Four protons and seven neutrons in the 0g9/2 shell with a schematic force: bounds on the lowest I = 41/2, T = 3/2 level

Four protons and seven neutrons occupy one j = 9/2 orbit, a finite basis of 20 states. In MeV,
H = 3 n₀ − 3 n₁ − n₂ + n₃ − 3 n₅ − n₆ + 3 n₇ + 2 n₈ − 3 n₉,
where n_J counts the pairs of angular momentum J = 0, …, 9 (isospin 1 for even J, 0 for odd). Bound E, the lowest of the three levels with total spin I = 41/2 and isospin T = 3/2.

Bounds are rounded outwards (lower ones down, upper ones up), and the certificate's collected terms down. Gaps and percentages come from the printed numbers.

⟨H⟩ depends only on the mean n_J ≥ 0, so minimizing it under any conditions that every state obeys bounds E from below. There are 11·10/2 = 55 pairs, so E ≥ 55·(−3) = −165. Written as a sum over pairs, T² fixes Y = n₀ + n₂ + n₄ + n₆ + n₈ at T(T + 1)/2 + 3·11·9/8 = 39. Likewise I² fixes X = 2 n₁ + 6 n₂ + 12 n₃ + 20 n₄ + 30 n₅ + 42 n₆ + 56 n₇ + 72 n₈ + 90 n₉ at I(I + 1) + 11·9·j(j + 1) = 1763/4 + 9801/4 = 2891. These sum rules give −87.00, at n₅ = 187/60, n₆ = 39 and n₉ = 773/60.

The square of the rank-k multipole operator (k = 2, …, 9) can't be negative. Recoupled into pairs, it is G_k = 11 + 2 Σ R_k(J) n_J ≥ 0, with R_k(J) = −10(−1)^J{9/2 9/2 J; 9/2 9/2 k} (a 6j symbol). The isovector one (k ≥ 1) is G′_k = 33 + 2 (Σ_(J even) − 3 Σ_(J odd)) R_k(J) n_J ≥ 0. The nine holes form pairs too. In a channel of w = 2J + 1 (singlet) or 3(2J + 1) (triplet) states, reordering the operators counts h_J = n_J + w(1 − 2·11/20) ≥ 0 of them, so n₀ ≥ 3/10, n₁ ≥ 3/10, n₂ ≥ 3/2, n₃ ≥ 7/10, n₄ ≥ 27/10, n₅ ≥ 11/10, n₆ ≥ 39/10, n₇ ≥ 3/2, n₈ ≥ 51/10 and n₉ ≥ 19/10. The SO(5) quasi-spin Casimir gives n₀ = [(11 − v)(15 − v)/4 + t(t + 1) − 15/4]/10 at seniority v and reduced isospin t. State counting allows (v, t) = (7, 3/2) and (7, 1/2), with n₀ = 4/5 and 1/2, so 1/2 ≤ n₀ ≤ 4/5.

Of these 29 inequalities the minimum violates 14. Each step imposes the violated one that raises the bound most. Only the closest runners-up are named, and bounds come from the unrounded minima.
1. G′₂ = 33 + (66 n₀ − 174 n₁ + 43 n₂ − 69 n₃ + n₄ + 57 n₅ − 32 n₆ + 96 n₇ − 12 n₈ − 108 n₉)/33 is −41.6 there. Imposing G′₂ ≥ 0 gives E ≥ −46.83, at n₅ ≈ 9.81, n₆ ≈ 25.61, n₈ ≈ 13.39 and n₉ ≈ 6.19. In its place, G′₁ (which was −35) would give −65.54, G₆ (which was −21) would give −66.20 and n₈ ≥ 51/10 would give −71.70.
2. G₆ = 11 + (858 n₀ + 130 n₁ − 416 n₂ − 160 n₃ + 328 n₄ + 104 n₅ − 365 n₆ + 247 n₇ − 75 n₈ + 9 n₉)/429 is −10.6 there. Imposing G₆ ≥ 0 gives E ≥ −35.84, at n₄ ≈ 6.08, n₅ ≈ 8.40, n₆ ≈ 17.89, n₈ ≈ 15.03 and n₉ ≈ 7.60. In its place, n₃ ≥ 7/10 would give −40.43, G₅ (which was −8.8) would give −41.61 and n₄ ≥ 27/10 would give −41.95.
3. Imposing n₃ ≥ 7/10 gives E ≥ −29.93, at n₃ = 7/10, n₄ ≈ 5.82, n₅ ≈ 8.15, n₆ ≈ 17.03, n₈ ≈ 16.15 and n₉ ≈ 7.15. In its place, n₇ ≥ 3/2 would give −31.05.
4. Imposing n₇ ≥ 3/2 gives E ≥ −25.13, at n₃ = 7/10, n₄ ≈ 6.18, n₅ ≈ 6.41, n₆ ≈ 18.19, n₇ = 3/2, n₈ ≈ 14.63 and n₉ ≈ 7.39. In its place, G₅ (which was −5.8) would give −26.21.
5. Imposing n₁ ≥ 3/10 gives E ≥ −23.15, at n₁ = 3/10, n₃ = 7/10, n₄ ≈ 5.779, n₅ ≈ 6.511, n₆ ≈ 17.795, n₇ = 3/2, n₈ ≈ 15.426 and n₉ ≈ 6.989. In its place, G₂ (which was −8.4) would give −23.16.
6. G₅ = 11 − (858 n₀ + 338 n₁ − 247 n₂ − 387 n₃ − 17 n₄ + 339 n₅ + 104 n₆ − 376 n₇ + 204 n₈ − 36 n₉)/429 is −3.27 there. Imposing G₅ ≥ 0 gives E ≥ −21.05, at n₁ = 3/10, n₂ ≈ 2.72, n₃ = 7/10, n₄ ≈ 5.88, n₅ ≈ 5.17, n₆ ≈ 14.31, n₇ = 3/2, n₈ ≈ 16.09 and n₉ ≈ 8.33. In its place, G₂ (which was −8.3) would give −21.20.
7. Imposing n₀ ≥ 1/2 gives E ≥ −19.63, at n₀ = 1/2, n₁ = 3/10, n₂ ≈ 3.53, n₃ = 7/10, n₄ ≈ 5.10, n₅ ≈ 4.66, n₆ ≈ 13.71, n₇ = 3/2, n₈ ≈ 16.16 and n₉ ≈ 8.84. In its place, n₀ ≥ 3/10 would give −20.20.
8. G′₃ = 33 − (6006 n₀ − 13650 n₁ + 2093 n₂ + 1665 n₃ − 2429 n₄ + 8127 n₅ − 1120 n₆ − 4704 n₇ + 2940 n₈ + 5292 n₉)/3003 is −1.9 there. Imposing G′₃ ≥ 0 gives E ≥ −19.17, at n₀ = 1/2, n₁ = 3/10, n₂ ≈ 3.09, n₃ = 7/10, n₄ ≈ 5.15, n₅ ≈ 4.58, n₆ ≈ 14.47, n₇ ≈ 1.75, n₈ ≈ 15.79 and n₉ ≈ 8.67.
Now all 29 hold, and n₇ ≥ 3/2 is no longer tight. For a certificate, subtract the conditions with rounded multipliers, collect terms, and give all 55 pairs the lowest coefficient:
H ≥ H − 1.0883 G′₂ − 0.79202 G₆ − 8.1086 h₃ − 7.9648 h₁ − 0.82991 G₅ − 3.8125 (n₀ − 1/2) − 0.24514 G′₃ − 3.6595 (Y − 39) − 0.077664 (X − 2891)
≥ 315.3740 − 6.0826 n₀ − 6.0823 n₁ − 6.0826 n₂ − 6.0824 n₃ − 6.0825 n₄ − 6.0825 n₅ − 6.0825 n₆ − 6.0826 n₇ − 6.0825 n₈ − 6.0824 n₉
≥ 315.3740 − 55·6.0826 ≥ −19.17.
Leaving out one group at a time, the linear program falls to −33.30 without the G′_k, to −22.65 without the even-rank G_k, to −21.25 without the hole pairs, to −20.17 without the odd-rank G_k and to −19.93 without seniority.

Trial states in this sector bound E from above. One of greatest G₂, with n_J ≈ 0.63, 0.58, 3.37, 1.28, 6.25, 2.47, 10.62, 4.29, 18.12, 7.38, gives E ≤ 7.01. The best I = 41/2, T = 3/2 vector in 5 determinants (20 ms), with n_J ≈ 0.52, 0.53, 3.22, 1.34, 6.49, 2.52, 10.73, 4.27, 18.05, 7.34, gives E ≤ 6.69. The best vector's excess of 25.86 MeV over −19.17 comes from the certificate's terms (multiplier times value in the unrounded state), led by 1.0883·8.60 for G′₂ (36%), 8.1086·0.642 for h₃ (20%), 0.79202·4.49 for G₆ (14%), 0.82991·4.04 for G₅ (13%) and 0.24514·9.91 for G′₃ (9%).

For O of the form a†a†a† (T1) or a†a†a (T2), the three-body terms of O†O + OO† ≥ 0 cancel, which leaves 49 matrix conditions on the n_J, of size ≤ 10. Step 8 violates 18, above all T2 at rank 5/2 and isospin 1/2. That one implies −49 n₀ + 35 n₁ + 26 n₂ + 53 n₃ + 40 n₄ − 45 n₅ − 8 n₆ + 82 n₇ − 22 n₈ − 7 n₉ ≥ 0, where step 8 has −277, and this cut alone gives −10.01. With all 49, a minimum (uncertified) has n_J ≈ 0.50, 0.39, 2.73, 1.15, 6.36, 2.99, 12.68, 3.73, 16.73, 7.75.
conditions | E ≥ | gap | time
sum rules | −87.00 | 1562% | <1 ms
linear program | −19.17 | 431% | 5 ms
+ T1 | −5.15 | 197% | 40 ms
+ T2 | −1.48 | 136% | 90 ms
Gaps to the upper bound are shares of the 6 MeV spread of the pair energies. So −1.48 ≤ E ≤ 6.69 MeV, with the lower bound from the T2 row, whose own certificate isn't printed.

Nearby spins have these numbers of levels, two lower bounds and upper bound.
I | levels | linear program | + T1, T2 | E ≤
31/2 | 25 | −31.89 | −13.20 | −5.56
33/2 | 19 | −29.87 | −11.51 | −3.36
35/2 | 12 | −27.51 | −9.52 | −0.18
37/2 | 8 | −25.02 | −7.15 | 1.59
39/2 | 5 | −22.35 | −4.47 | 1.68
41/2 | 3 | −19.17 | −1.48 | 6.69
43/2 | 1 | −15.83 | 1.70 | 9.08
45/2 | 1 | −12.33 | 5.13 | 9.74
A further trial vector, of unrestricted spin, puts the lowest T = 3/2 level at or below −17.85. Run on all 23 possible spins, listed or not, the linear program leaves I ≤ 41/2 for it, the least bound among the rest being −15.83 at I = 43/2. Adding T1 and T2 leaves I ≤ 23/2, the least bound among the rest being −17.40 at I = 25/2.